Ising asymmetric ladder, with J₁, J₂, J₃, J₄, J₅, J₆ and h

Each cell of an infinite asymmetric ladder has spins a and b, each ±1. A prime marks a spin of the previous cell, and a double prime one of the cell before that. The energy is the sum over cells of w = J₁ab + J₂aa′ + J₃bb′ + J₄aba′b′ + J₅aa″ + J₆bb″ − h(a + b). Bound the least energy per cell, E₀, over all sequences, for (J₁, J₂, J₃, J₄, J₅, J₆, h) = (1, 2, 2, 1, −2, 2, 2), (−2, 1, 2, 1, 1, 2, 1) and (3, −1, 3, −2, 2, 1, 7).

Write a cell (a, b) as U = ++, X = +−, Y = −+ or D = −−. A sequence is a walk v → v′ on 16 states, the last two cells, and w(x) is the cost of appending x. For any function u, u(v′) − u(v) telescopes, so E₀ ≥ min [w + u(v′) − u(v)] over all steps. Any cycle's mean cost is an upper bound, and the best u reaches the minimum mean cycle.

For (1, 2, 2, 1, −2, 2, 2), no step is cheaper than appending U to XD, so E₀ ≥ 1 − 2 − 2 + 1 − 2 − 2 − 4 = −10. Howard's policy iteration chooses one step p from each state, at first the cheapest. It keeps the best cycle, reroutes the states that miss it, and solves u(v) = w − (cycle mean) + u(v′) along p. The next round takes the steps of least w + u(v′). The table gives each round's p, after rerouting, and its u.

v | w(U) | w(X) | w(Y) | w(D) | p₁ | u₁ | p₂ | u₂ | p₃ | u₃
UU | 2 | −6 | 2 | 2 | X | 0 | D | 8 | X | 6
UX | −4 | 0 | 0 | 4 | U | 2 | D | 6 | D | 6
UY | −4 | −8 | 8 | 4 | X | −4 | X | 0 | X | 0
UD | −6 | −6 | 2 | 10 | U | −8 | U | 0 | U | 0
XU | −2 | −2 | −2 | 6 | U | 2 | Y | 4 | Y | 4
XX | −8 | 4 | −4 | 8 | U | −2 | U | 2 | U | 2
XY | −8 | −4 | 4 | 8 | U | 0 | U | 2 | U | 2
XD | −10 | −2 | −2 | 14 | U | −12 | U | −4 | U | −4
YU | 6 | −2 | −2 | −2 | X | 4 | D | 4 | D | 4
YX | 0 | 4 | −4 | 0 | Y | 0 | D | 2 | D | 2
YY | 0 | −4 | 4 | 0 | X | 0 | X | 4 | X | 4
YD | −2 | −2 | −2 | 6 | U | −4 | U | 4 | U | 4
DU | 2 | 2 | −6 | 2 | Y | −6 | Y | 0 | Y | 0
DX | −4 | 8 | −8 | 4 | Y | −4 | Y | 0 | Y | 0
DY | −4 | 0 | 0 | 4 | U | 4 | U | 6 | U | 6
DD | −6 | 2 | −6 | 10 | U | −8 | U | 0 | U | 0

Gaps are relative to the full range of the energy per cell, from the minimum to the maximum mean cycle, 16.
Round 1: repeating (XUU) gives E₀ ≤ −4. The worst step, YU → UD, gives E₀ ≥ −2 − 8 − 4 = −14, a gap of 63%.
Round 2: repeating (XDUY) gives E₀ ≤ −6. The worst step, UU → UX, gives E₀ ≥ −6 + 6 − 8 = −8, a gap of 13%.
Round 3: repeating (XDUY) gives E₀ ≤ −6. Take u = u₃. Then no excess Δ = w + u(v′) − u(v) + 6 is negative:

v | u | Δ(U) | Δ(X) | Δ(Y) | Δ(D)
UU | 6 | 8 | 0 | 2 | 2
UX | 6 | 0 | 2 | 2 | 0
UY | 0 | 6 | 0 | 18 | 14
UD | 0 | 0 | 0 | 14 | 16
XU | 4 | 6 | 6 | 0 | 8
XX | 2 | 0 | 10 | 2 | 8
XY | 2 | 0 | 2 | 12 | 16
XD | −4 | 0 | 8 | 14 | 24
YU | 4 | 14 | 6 | 0 | 0
YX | 2 | 8 | 10 | 2 | 0
YY | 4 | 6 | 0 | 10 | 6
YD | 4 | 0 | 0 | 6 | 8
DU | 0 | 14 | 14 | 0 | 8
DX | 0 | 6 | 16 | 0 | 6
DY | 6 | 0 | 2 | 4 | 8
DD | 0 | 0 | 8 | 6 | 16

Δ vanishes along XD → DU → UY → YX → XD, which repeats (UYXD), so E₀ = J₅ − J₂ − J₆ = −6. The only other such cycle, (UDXY), shares no state with it, so there is no residual entropy. Now vary J₄ alone. As E₀ is concave, certificates at the crossings and limits (not shown) prove the whole table.

a ground state | E₀ | range
(XY) | J₄ − 5 | J₄ ≤ −3/2
(UYXYUD) | (J₄ − 18)/3 | −3/2 ≤ J₄ ≤ 0
(UYXD) | −6 | 0 ≤ J₄ ≤ 4
(UX) | −2 − J₄ | J₄ ≥ 4

For (−2, 1, 2, 1, 1, 2, 1), no step is cheaper than appending U to DX, so E₀ ≥ −2 + 1 − 2 − 1 − 1 − 2 − 2 = −9.

v | w(U) | w(X) | w(Y) | w(D) | p₁ | u₁ | p₂ | u₂ | p₃ | u₃
UU | 3 | −1 | 3 | −5 | D | 0 | D | 0 | D | 0
UX | −3 | 5 | 1 | −3 | U | 10/3 | D | −1 | D | −1
UY | −1 | −1 | 7 | −5 | D | −2 | D | −1 | D | −1
UD | −3 | 1 | 1 | 1 | U | 4/3 | D | 1 | D | 1
XU | −1 | 3 | −1 | −1 | U | 8/3 | Y | 2 | Y | 2
XX | −7 | 9 | −3 | 1 | U | −2/3 | U | −1 | U | −1
XY | −5 | 3 | 3 | −1 | U | 8/3 | D | 3 | U | −1
XD | −7 | 5 | −3 | 5 | U | −8/3 | U | −2 | U | −2
YU | 1 | −3 | 5 | −3 | X | 4 | D | 2 | X | 0
YX | −5 | 3 | 3 | −1 | U | 4/3 | D | 1 | D | 1
YY | −3 | −3 | 9 | −3 | U | 14/3 | D | 1 | D | 1
YD | −5 | −1 | 3 | 3 | U | −2/3 | U | 0 | U | 0
DU | −3 | 1 | 1 | 1 | U | 2/3 | U | 1 | U | 1
DX | −9 | 7 | −1 | 3 | U | −8/3 | U | −3 | U | −3
DY | −7 | 1 | 5 | 1 | U | 2/3 | U | −1 | U | −3
DD | −9 | 3 | −1 | 7 | U | −14/3 | U | −4 | U | −4

Gaps are relative to the full range, 13.
Round 1: repeating (DUU) gives E₀ ≤ −11/3. The worst step, UX → XD, gives E₀ ≥ −3 − 8/3 − 10/3 = −9, a gap of 41%.
Round 2: repeating (DDUU) gives E₀ ≤ −4. A worst step, XY → YU, gives E₀ ≥ −5 + 2 − 3 = −6, a gap of 15%.
Round 3: repeating (DDUU) gives E₀ ≤ −4. Take u = u₃. Then no excess Δ = w + u(v′) − u(v) + 4 is negative:

v | u | Δ(U) | Δ(X) | Δ(Y) | Δ(D)
UU | 0 | 7 | 2 | 6 | 0
UX | −1 | 4 | 9 | 5 | 0
UY | −1 | 4 | 5 | 13 | 0
UD | 1 | 1 | 1 | 1 | 0
XU | 2 | 1 | 4 | 0 | 2
XX | −1 | 0 | 13 | 1 | 4
XY | −1 | 0 | 9 | 9 | 4
XD | −2 | 0 | 8 | 0 | 7
YU | 0 | 5 | 0 | 8 | 2
YX | 1 | 0 | 5 | 5 | 0
YY | 1 | 0 | 1 | 13 | 0
YD | 0 | 0 | 0 | 4 | 3
DU | 1 | 0 | 3 | 3 | 5
DX | −3 | 0 | 13 | 5 | 8
DY | −3 | 0 | 9 | 13 | 8
DD | −4 | 0 | 8 | 4 | 11

Δ vanishes along DD → DU → UU → UD → DD, which repeats (UUDD), so E₀ = J₁ + J₄ − J₅ − J₆ = −4. The only other such cycles, (UXDY) and (UYDX), share no state with it or each other, so there is no residual entropy. Now vary J₂ alone.

a ground state | E₀ | range
(UUX) | (3J₂ − 8)/3 | J₂ ≤ −4/3
(UUDD) | −4 | −4/3 ≤ J₂ ≤ 2
(UUD) | (−10 − J₂)/3 | 2 ≤ J₂ ≤ 7/2
(UYXD) | −1 − J₂ | J₂ ≥ 7/2

For (3, −1, 3, −2, 2, 1, 7), no step is cheaper than appending U to DD, so E₀ ≥ 3 + 1 − 3 − 2 − 2 − 1 − 14 = −18.

v | w(U) | w(X) | w(Y) | w(D) | p₁ | u₁ | p₂ | u₂ | p₃ | u₃
UU | −8 | −4 | 2 | 10 | U | 0 | U | 0 | X | 0
UX | −10 | −2 | −8 | 20 | U | −4 | Y | −8 | Y | −14/3
UY | −2 | −6 | −4 | 12 | X | −6 | X | −6 | X | −4
UD | −12 | 4 | −6 | 14 | U | −10 | U | −10 | U | −26/3
XU | −10 | −2 | 0 | 12 | U | −2 | U | −2 | U | −4/3
XX | −12 | 0 | −10 | 22 | U | −6 | Y | −10 | Y | −20/3
XY | −4 | −4 | −6 | 14 | Y | −8 | Y | −8 | Y | −16/3
XD | −14 | 6 | −8 | 16 | U | −12 | U | −12 | U | −32/3
YU | −12 | −8 | 6 | 14 | U | −4 | U | −4 | X | −4
YX | −14 | −6 | −4 | 24 | U | −8 | U | −8 | U | −20/3
YY | −6 | −10 | 0 | 16 | X | −10 | X | −10 | X | −8
YD | −16 | 0 | −2 | 18 | U | −14 | U | −14 | U | −38/3
DU | −14 | −6 | 4 | 16 | U | −6 | U | −6 | U | −16/3
DX | −16 | −4 | −6 | 26 | U | −10 | U | −10 | U | −26/3
DY | −8 | −8 | −2 | 18 | U | −4 | X | −8 | X | −6
DD | −18 | 2 | −4 | 20 | U | −16 | U | −16 | U | −44/3

Gaps are relative to the full range, 86/3.
Round 1: repeating (U) gives E₀ ≤ −8. A worst step, UX → XY, gives E₀ ≥ −8 − 8 + 4 = −12, a gap of 14%.
Round 2: repeating (U) gives E₀ ≤ −8. A worst step, UU → UX, gives E₀ ≥ −4 − 8 = −12, a gap of 14%.
Round 3: repeating (XYYXUU) gives E₀ ≤ −26/3. Take u = u₃. Then no excess Δ = w + u(v′) − u(v) + 26/3 is negative:

v | u | Δ(U) | Δ(X) | Δ(Y) | Δ(D)
UU | 0 | 2/3 | 0 | 20/3 | 10
UX | −14/3 | 2 | 14/3 | 0 | 68/3
UY | −4 | 20/3 | 0 | 2/3 | 12
UD | −26/3 | 0 | 38/3 | 16/3 | 50/3
XU | −4/3 | 0 | 10/3 | 6 | 40/3
XX | −20/3 | 2 | 26/3 | 0 | 80/3
XY | −16/3 | 6 | 10/3 | 0 | 46/3
XD | −32/3 | 0 | 50/3 | 16/3 | 62/3
YU | −4 | 2/3 | 0 | 44/3 | 18
YX | −20/3 | 0 | 8/3 | 6 | 86/3
YY | −8 | 20/3 | 0 | 26/3 | 20
YD | −38/3 | 0 | 38/3 | 40/3 | 74/3
DU | −16/3 | 0 | 10/3 | 14 | 64/3
DX | −26/3 | 0 | 20/3 | 6 | 98/3
DY | −6 | 8/3 | 0 | 14/3 | 20
DD | −44/3 | 0 | 50/3 | 40/3 | 86/3

Δ vanishes along YX → XU → UU → UX → XY → YY → YX, which repeats (UUXYYX), so E₀ = (J₂ + J₄ − J₁ − J₃ − J₅ − J₆ − 2h)/3 = −26/3. No other cycle ties. A cheapest fault, …(UUXYYX) UUUXYYX (UUXYYX)…, pays 2/3 on UU → UU. Now vary J₄ alone.

a ground state | E₀ | range
(U) | J₄ − 6 | J₄ ≤ −3
(UUXYYX) | (J₄ − 24)/3 | −3 ≤ J₄ ≤ −1
(UUX) | (−26 − J₄)/3 | −1 ≤ J₄ ≤ 1
(UX) | −8 − J₄ | J₄ ≥ 1